Two protons and two neutrons in the 0g9/2 shell with a delta force: bounds on the lowest I = 10, T = 0 level

Two protons and two neutrons occupy one j = 9/2 orbit, a finite basis of 20 states, as in the simplest model of ⁸⁴Mo on a ⁸⁰Zr core. In MeV,
H = −2 n₀ − 1.03 n₁ − 0.48 n₂ − 0.45 n₃ − 0.25 n₄ − 0.36 n₅ − 0.15 n₆ − 0.4 n₇ − 0.08 n₈ − 0.73 n₉,
where n_J counts the pairs of angular momentum J = 0, …, 9 (isospin 1 for even J, 0 for odd). The pair energies are those of an attractive contact force, scaled and rounded. Bound E, the lowest of the five levels with total spin I = 10 and isospin T = 0.

Bounds are rounded outwards (lower ones down, upper ones up), and the certificate's collected terms down. Gaps and percentages come from the printed numbers.

⟨H⟩ depends only on the mean n_J ≥ 0, so minimizing it under any conditions that every state obeys bounds E from below. There are 4·3/2 = 6 pairs, so E ≥ 6·(−2) = −12. Written as a sum over pairs, T² fixes Y = n₀ + n₂ + n₄ + n₆ + n₈ at T(T + 1)/2 + 3·4·2/8 = 3. Likewise I² fixes X = 2 n₁ + 6 n₂ + 12 n₃ + 20 n₄ + 30 n₅ + 42 n₆ + 56 n₇ + 72 n₈ + 90 n₉ at I(I + 1) + 4·2·j(j + 1) = 110 + 198 = 308. These sum rules give −7.18, at n₀ = 89/36, n₈ = 19/36 and n₉ = 3.

The square of the rank-k multipole operator (k = 2, …, 9) can't be negative. Recoupled into pairs, it is G_k = 4 + 2 Σ R_k(J) n_J ≥ 0, with R_k(J) = −10(−1)^J{9/2 9/2 J; 9/2 9/2 k} (a 6j symbol). The isovector one (k ≥ 1) is G′_k = 12 + 2 (Σ_(J even) − 3 Σ_(J odd)) R_k(J) n_J ≥ 0. The SO(5) quasi-spin Casimir gives n₀ = [(4 − v)(22 − v)/4 + t(t + 1)]/10 at seniority v and reduced isospin t. State counting allows (v, t) = (4, 0), so n₀ = 0.

Of these 18 inequalities the minimum violates five. Each step imposes the violated one that raises the bound most. Only the closest runners-up are named, and bounds come from the unrounded minima.
1. Imposing n₀ ≤ 0 gives E ≥ −3.51, at n₂ = 89/33, n₈ = 10/33 and n₉ = 3. In its place, G′₁ (which was −7.2) would give −6.15, G₅ (which was −0.94) would give −6.66 and G₉ (which was −0.94) would give −6.71.
2. G′₁ = 12 − (198 n₀ − 570 n₁ + 174 n₂ − 450 n₃ + 118 n₄ − 234 n₅ + 30 n₆ + 78 n₇ − 90 n₈ + 486 n₉)/99 is −7.19 there. Imposing G′₁ ≥ 0 gives E ≥ −3.40, at n₁ ≈ 0.506, n₂ = 89/44, n₈ = 43/44 and n₉ ≈ 2.49.
Now all 18 hold. For a certificate, subtract the conditions with rounded multipliers, collect terms, and give all 6 pairs the lowest coefficient:
H ≥ H − 1.484 (−n₀) − 0.01641 G′₁ − 0.6517 (Y − 3) − 0.005398 (X − 308)
≥ 3.420 − 1.135 n₀ − 1.136 n₁ − 1.136 n₂ − 0.590 n₃ − 0.991 n₄ − 0.561 n₅ − 1.024 n₆ − 0.690 n₇ − 1.136 n₈ − 1.136 n₉
≥ 3.420 − 6·1.136 ≥ −3.40.
Leaving out one group at a time, the linear program falls to −5.99 without seniority and to −3.51 without the G′_k, and can spare the even-rank G_k or the odd-rank G_k.

Trial states in this sector bound E from above. One of greatest G₂, with n_J ≈ 0, 0.48, 0.54, 0.05, 0.79, 0.56, 0.33, 0.35, 1.34, 1.56, gives E ≤ −2.61. The best I = 10, T = 0 vector in 30 determinants (8 ms), with n_J ≈ 0, 0.67, 0.38, 0.06, 0.62, 0.31, 0.78, 0.44, 1.22, 1.52, gives E ≤ −2.66. The best vector's excess of 0.74 MeV over −3.40 comes from the certificate's terms (multiplier times value in the unrounded state), led by 0.446·0.439 for n₇ (26%), 0.575·0.310 for n₅ (24%), 0.01641·8.53 for G′₁ (19%), 0.145·0.621 for n₄ (12%) and 0.112·0.781 for n₆ (12%). The other 7% is rounding and smaller terms.

For O of the form a†a†a† (T1) or a†a†a (T2), the three-body terms of O†O + OO† ≥ 0 cancel, which leaves 49 matrix conditions on the n_J, of size ≤ 10. Step 2 violates six, above all T2 at rank 7/2 and isospin 3/2. That one implies 21 n₀ + 72 n₁ + 20 n₂ + 82 n₃ + 20 n₄ + 67 n₅ + 28 n₆ + 39 n₇ + 50 n₈ − 66 n₉ ≥ 0, where step 2 has −39, and this cut alone gives −3.34. With all 49, a minimum (uncertified) has n_J ≈ 0, 0.71, 1.67, 0.00, 0.00, 0.00, 0.00, 0.17, 1.33, 2.12.
conditions | E ≥ | gap | time
sum rules | −7.18 | 235% | <1 ms
linear program | −3.40 | 39% | 2 ms
+ T1 | −3.40 | 39% | 20 ms
+ T2 | −3.26 | 31% | 60 ms
Gaps to the upper bound are shares of the 1.92 MeV spread of the pair energies. So −3.26 ≤ E ≤ −2.66 MeV, with the lower bound from the T2 row, whose own certificate isn't printed.

For 4 nucleons and I = 10, each isospin has its own value of Y, and so its own two lower bounds and upper bound:
T | levels | linear program | + T1, T2 | E ≤
0 | 5 | −3.40 | −3.26 | −2.66
1 | 4 | −2.74 | −2.71 | −2.15
2 | 1 | −1.11 | −1.04 | −0.97
The best trial state has T = 0, but these figures don't exclude T = 1 as the lowest.